The C5–C6 spin correlation in aniline from energy bounds alone

Aniline, C₆H₇N, is the planar ring C(NH₂)–CH–CH–CH–CH–CH, numbered 1 to 6 in that order, with N7 on C1. The ring atoms lie on a circle in the yz plane, with z pointing from its centre to C1 and numbers increasing from +z towards +y, and outside bonds are radial (120° angles within substituents). Its bonds, and their symmetric copies, are C1–C2 = 1.41, C2–C3 = 1.39, C3–C4 = 1.40, C1–N7 = 1.38, N–H = 1.01 and C–H = 1.09 Å. Ĥ is the Coulomb Hamiltonian of 8 π electrons (42 more are frozen) in 7 orbitals: π₁² π₂² π₃² π₄² of Hartree–Fock (RHF) in cc-pVDZ, and the 3 virtual π combinations closest to the STO-3G space. Its rounded integrals define a finite-basis problem, not the continuum one. Energies are in mEh, with totals counted from E(RHF) = −285.754 Eh. The Fock levels are π₁ −527 (30% on N7), π₂ −437 (40% on N7), π₃ −332 (27% each on C2 and C6), π₄ −277 (29% on C4), π₅ 250 (27% each on C3 and C5), π₆ 265 (36% on C1) and π₇ 479 (19% on C1). Percentages are uncertified weights of orbitals on atoms and, below, of vectors in excitations i → a of the RHF determinant (only the largest are listed).

ψ is the lowest of 260 ¹A₁ states (in C₂v), and A is the C5–C6 spin correlation, the scalar product of the π spins on the two atoms, averaged over its C₂v images. Operators are projected on these states. Atomic orbitals are the valence STO-3G functions, projected on the active orbitals and Löwdin-orthogonalized. Enclose ⟨A⟩ in ψ from the concavity of the lowest energy of Ĥ + λA, using a sharp floor under the second level and these trial states, found anew at each λ in fixed orbitals: configuration interaction truncated by excitation rank. Bounds are rounded outwards. Widths are taken from the printed bounds; other table entries, intermediate steps and diagnostics use unrounded values.

As exceptions, the worked example's bounds on ⟨A⟩, its δ, each λ* and ratios quoted in the text come from the printed numbers. The Ritz bound U is rounded up, and Temple's L down.

The RHF value is −0.173. A's spectrum lies between A₋ = −0.75 and A₊ = 0.25. With ψ as a trial state, the lowest ¹A₁ level of Ĥ + λ(A + 0.17) obeys E₀(λ) ≤ E₀(0) + λ(⟨A⟩ + 0.17). So ⟨A⟩ is enclosed by a Ritz bound U ≥ E₀(0) and Temple's L = E − σ²/(β − E) ≤ E₀(±λ), where E and σ are a trial state's mean energy and spread. β is the second level (at λ = 0, 73% π₄ → π₆) rounded down, and is proved by an untimed Cholesky factorization after lifting the lowest state. λ is in mEh.

CISDT (134 functions) has U = −60.8. At λ = 200, L = −79.48 − 81.744²/(253 + 79.48) ≈ −99.6, so ⟨A⟩ ≥ −0.17 + (−99.6 + 60.8)/200 ≈ −0.37. At λ = −200, L = −50.99 − 51.434²/(276 + 50.99) ≈ −59.1, so ⟨A⟩ ≤ −0.17 + (−60.8 + 59.1)/200 ≈ −0.17.
λ | E | σ | β | L | ⟨A⟩
−1000 | −91.4 | 60.8 | 109 | −109.9 | ≤ −0.12
−500 | −52.1 | 42.4 | 226 | −58.7 | ≤ −0.17
−200 | −51.0 | 51.4 | 276 | −59.1 | ≤ −0.17
−100 | −54.8 | 57.0 | 283 | −64.5 | ≤ −0.13
−50 | −57.5 | 60.2 | 283 | −68.2 | ≤ −0.02
0 | −60.8 | 63.8 | 281 | −72.8 | –
50 | −64.6 | 67.7 | 277 | −78.1 | ≥ −0.52
100 | −69.0 | 72.0 | 270 | −84.4 | ≥ −0.41
200 | −79.5 | 81.7 | 253 | −99.6 | ≥ −0.37
500 | −123.8 | 121 | 177 | −172.3 | ≥ −0.40
1000 | −235.5 | 211 | 9 | −418.4 | ≥ −0.53

Summed over excited states, the uncertified curvature −E₀″(0) is χ = 2×0.148²/379 (24% π₄ → π₇) + 2×0.0671²/566 (15% π₄² → π₆²) + 2×0.0686²/578 (25% π₃ π₄ → π₅ π₆) + 2×0.0720²/642 (28% π₃² → π₅²) + … ≈ 0.000244. If the uncertainty δ = U − L(0) = 12.0 and χ stayed constant, ±λ would give a width of 2δ/λ + χλ, which is least, 0.15, at λ* = √(24.0/0.000244) ≈ 310. Of the actual 0.20, rounding aside, about 59% comes from the errors of L, 26% from curvature and the rest from the error of U. Upper bounds E cannot replace L: doing so at λ = ±20 would claim [−0.2433, −0.2389], and miss the true −0.2476.

For each trial space, trying round λ in a range set by λ*, the excitation gap and A's spread, and with the width in units of 0.0741, the distance from RHF's −0.1735 to the uncertified true −0.2476:
trial | dimension | ms each | δ | λ* | best λ tried | lower | upper | width
RHF | 1 | <0.1 | 180 | 1200 | ±500 | A₋ | 0.2 | 13
CISD | 51 | 0.7 | 15 | 350 | ±200 | −0.39 | −0.16 | 3.1
CISDT | 134 | 2 | 12 | 310 | ±200 | −0.37 | −0.17 | 2.7
CISDTQ | 222 | 4 | 0.21 | 41 | ±50 | −0.259 | −0.237 | 0.30
CISDTQ5 | 253 | 6 | 0.18 | 38 | ±50 | −0.259 | −0.238 | 0.28

From CISDT to CISDTQ5, δ shrinks 67-fold and the width 9.5-fold. The RHF value, −0.1735, is first excluded by CISDTQ, and CISDTQ5 proves that correlation in this space lowers ⟨A⟩ by 0.064 to 0.086. ⟨A⟩ is negative, as CISD is the first to prove.